Intermediate Hamiltonians for the cubic soft-core Coulomb potential in two dimensions

In the continuum in two dimensions, H = −½∇² + V(r) in atomic units, with V(r) = −1/(r³ + 8)^(1/3). Bound the lowest level E with |m| = 1 and with |m| = 2, by splitting off a solvable Coulomb Hamiltonian H₀ and projecting the rest on N functions. Errors, in brackets, are relative to the binding energy.

Bounds are rounded outwards (lower ones down, upper ones up), and the Sturmians' κ and Z in the safe direction. Errors come from the printed numbers.

Write H = H₀ + W with W > 0. By Cauchy–Schwarz, W ≥ Σ|i⟩(B⁻¹)ᵢⱼ⟨j| for any N functions, where Bᵢⱼ = ⟨i|1/W|j⟩. Bazley takes H₀'s lowest eigenstates, so the levels are bounded below by those of an N×N matrix, but capped at the first level of H₀ that is left out. Ritz's upper bound uses ⟨i|W|j⟩ in place of B⁻¹. Integrals and eigenvalues are enclosed in interval arithmetic, and errors are measured from the middle of a validated node count's interval. The tables give that matrix's lowest eigenvalue, the cap, and the resulting bounds.

For |m| = 1, −0.15504009 < E < −0.15504008, and the next level is between −0.06475 and −0.06474. The base potential −1.05/r leaves W = 1.05/r − 1/(8 + r³)^(1/3). H₀'s levels begin −0.245, −0.0882 and −0.045, and its first two reduced radial functions are r^(3/2) e^(−7r/10) and (1 − 7r/25)r^(3/2) e^(−21r/50). In the first, ⟨1/W⟩ ≈ 26.1441, whose inverse 0.0382495 replaces ⟨W⟩ ≈ 0.154532. For N = 2, with normalized functions, B ≈ [[26.14412, −22.52287], [−22.52287, 156.4345]] and B⁻¹ ≈ [[0.0436655, 0.00628680], [0.00628680, 0.00729760]].
N | matrix's lowest | cap | lower | Ritz | lower, next level
1 | −0.2068 | −0.0882 | −0.207 (34%) | −0.090 (42%) | −0.0882 (36%)
2 | −0.2017 | −0.045 | −0.202 (30%) | −0.135 (13%) | −0.0806 (24%)
3 | −0.1999 | −49/1800 | −0.200 (29%) | −0.138 (11%) | −0.0798 (23%)
4 | −0.1991 | −441/24200 | −0.200 (29%) | −0.139 (10%) | −0.0795 (23%)
6 | −0.1984 | −0.0098 | −0.199 (28%) | −0.140 (9.7%) | −0.0793 (22%)

The deeper base −4.1/r, tuned for N = 6, has the levels −1681/450, −1.3448 and −1681/2450. In its lowest state, ⟨1/W⟩ ≈ 0.1997013, whose inverse 5.00748 replaces ⟨W⟩ ≈ 6.98389. For N = 2, with normalized functions, B ≈ [[0.199701, −0.0836894], [−0.0836894, 0.673739]] and B⁻¹ ≈ [[5.28247, 0.656169], [0.656169, 1.56576]].
N | matrix's lowest | cap | lower | Ritz | lower, next level
1 | 1.272 | −1.3448 | −1.35 (771%) | 3.25 (2200%) | −1.35 (1990%)
2 | −0.0489 | −1681/2450 | −0.687 (343%) | 0.023 (115%) | −0.687 (961%)
3 | −0.15070 | −1681/4050 | −0.416 (168%) | −0.1470 (5.2%) | −0.416 (543%)
4 | −0.155220 | −1681/6050 | −0.278 (79%) | −0.15477 (0.17%) | −0.278 (329%)
6 | −0.155249 | −0.149422 | −0.15525 (0.14%) | −0.15486 (0.12%) | −0.1495 (131%)
The cap sets the lower bound on E at N = 1, 2, 3 and 4.

Bound Coulomb states are not complete, but the Sturmians Sₙ, which are r^(3/2) e^(−κr) times Laguerre polynomials orthonormal in the weight 1/r, are. With a base −Z/r, they make H₀ + ½κ² diagonal, with entries κ(n + 1.5) − Z for n = 0, 1, …. Projecting W on Sₙ/r then proves E ≥ −½κ² if that diagonal plus B⁻¹ is positive, and no omitted entry is negative. Any Z ≥ 1 keeps W positive, and Z is taken about as large as the omitted entries allow. The Ritz column uses its own κ, at which −½κ² is its result. For N = 1, κ = 0.559 and Z = 1.39 give the entries −0.5515 and 0.0075, and B⁻¹ ≈ 0.551679 lifts the first to 0.00018. For N = 2, κ = 0.55697 and Z = 1.94 give the entries −1.104545, −0.547575 and 0.009395. Then B ≈ [[0.8906798, −0.1150194], [−0.1150194, 0.9239041]], and the sum [[0.03653764, 0.1420566], [0.1420566, 0.5524734]] has determinant 6.0×10⁻⁶.
N | κ | Z | lower | Sturmian Ritz | time
1 | 0.559 | 1.39 | −0.1563 (0.81%) | −0.142 (8.4%) | 0.2 s
2 | 0.55697 | 1.94 | −0.155108 (0.044%) | −0.15412 (0.59%) | 0.4 s
3 | 0.556867 | 2.5 | −0.155051 (0.0070%) | −0.154957 (0.054%) | 0.8 s
4 | 0.556859 | 3 | −0.1550460 (0.0038%) | −0.155029 (0.0071%) | 1.1 s
6 | 0.5568509 | 4.1 | −0.1550415 (0.00091%) | −0.1550326 (0.0048%) | 1.9 s
From below, two Sturmians beat the best result with six bound states.

For |m| = 2, −0.075730552 < E < −0.075730551, and the next level is between −0.03920 and −0.03919. With the base −1.05/r, H₀'s levels begin −0.0882, −0.045 and −49/1800, and its first two reduced radial functions are r^(5/2) e^(−21r/50) and (1 − 3r/25)r^(5/2) e^(−3r/10). In the first, ⟨1/W⟩ ≈ 122.175535, whose inverse 0.00818494 replaces ⟨W⟩ ≈ 0.0145791. For N = 2, with normalized functions, B ≈ [[122.1755, −54.41533], [−54.41533, 306.6788]] and B⁻¹ ≈ [[0.00888728, 0.00157691], [0.00157691, 0.00354054]].
N | matrix's lowest | cap | lower | Ritz | lower, next level
1 | −0.08002 | −0.045 | −0.0801 (5.8%) | −0.0736 (2.8%) | −0.0450 (15%)
2 | −0.07938 | −49/1800 | −0.0794 (4.8%) | −0.0745 (1.6%) | −0.0414 (5.6%)
3 | −0.07915 | −441/24200 | −0.0792 (4.6%) | −0.0747 (1.4%) | −0.0412 (5.1%)
4 | −0.07904 | −441/33800 | −0.0791 (4.4%) | −0.07480 (1.2%) | −0.0411 (4.9%)
6 | −0.07894 | −441/57800 | −0.0790 (4.3%) | −0.07486 (1.1%) | −0.0410 (4.6%)

The deeper base −3.3/r, tuned for N = 6, has the levels −0.8712, −1089/2450 and −121/450. In its lowest state, ⟨1/W⟩ ≈ 0.925386, whose inverse 1.08063 replaces ⟨W⟩ ≈ 1.36779. For N = 2, with normalized functions, B ≈ [[0.9253865, −0.3472632], [−0.3472632, 2.147696]] and B⁻¹ ≈ [[1.15043, 0.186015], [0.186015, 0.495692]].
N | matrix's lowest | cap | lower | Ritz | lower, next level
1 | 0.2094 | −1089/2450 | −0.445 (488%) | 0.497 (756%) | −0.445 (1040%)
2 | −0.05296 | −121/450 | −0.269 (255%) | −0.0402 (47%) | −0.269 (586%)
3 | −0.07473 | −0.18 | −0.180 (138%) | −0.0739 (2.4%) | −0.180 (359%)
4 | −0.07573325 | −1089/8450 | −0.1289 (70%) | −0.075703 (0.036%) | −0.1289 (229%)
6 | −0.07573953 | −0.0753633 | −0.0757396 (0.012%) | −0.075719 (0.015%) | −0.0754 (92%)
The cap sets the lower bound on E at N = 1, 2, 3 and 4.

With Sturmians, the entries are κ(n + 2.5) − Z. For N = 1, κ = 0.3897 and Z = 1.36 give the entries −0.38575 and 0.00395, and B⁻¹ ≈ 0.3857585 lifts the first to 8.5×10⁻⁶. For N = 2, κ = 0.3893 and Z = 1.75 give the entries −0.77675, −0.38745 and 0.00185. Then B ≈ [[1.2857164, −0.046709913], [−0.046709913, 1.2682269]], and the sum [[0.00206861, 0.0286846], [0.0286846, 0.402109]] has determinant 9.0×10⁻⁶.
N | κ | Z | lower | Sturmian Ritz | time
1 | 0.3897 | 1.36 | −0.07594 (0.28%) | −0.07515 (0.77%) | 0.2 s
2 | 0.3893 | 1.75 | −0.075778 (0.063%) | −0.07555 (0.24%) | 0.5 s
3 | 0.389216 | 2.1 | −0.075745 (0.019%) | −0.075660 (0.093%) | 0.8 s
4 | 0.3891896 | 2.5 | −0.0757343 (0.0049%) | −0.075705 (0.034%) | 1.2 s
6 | 0.38918075 | 3.3 | −0.07573083 (0.00037%) | −0.0757273 (0.0043%) | 1.9 s
From below, four Sturmians beat the best result with six bound states.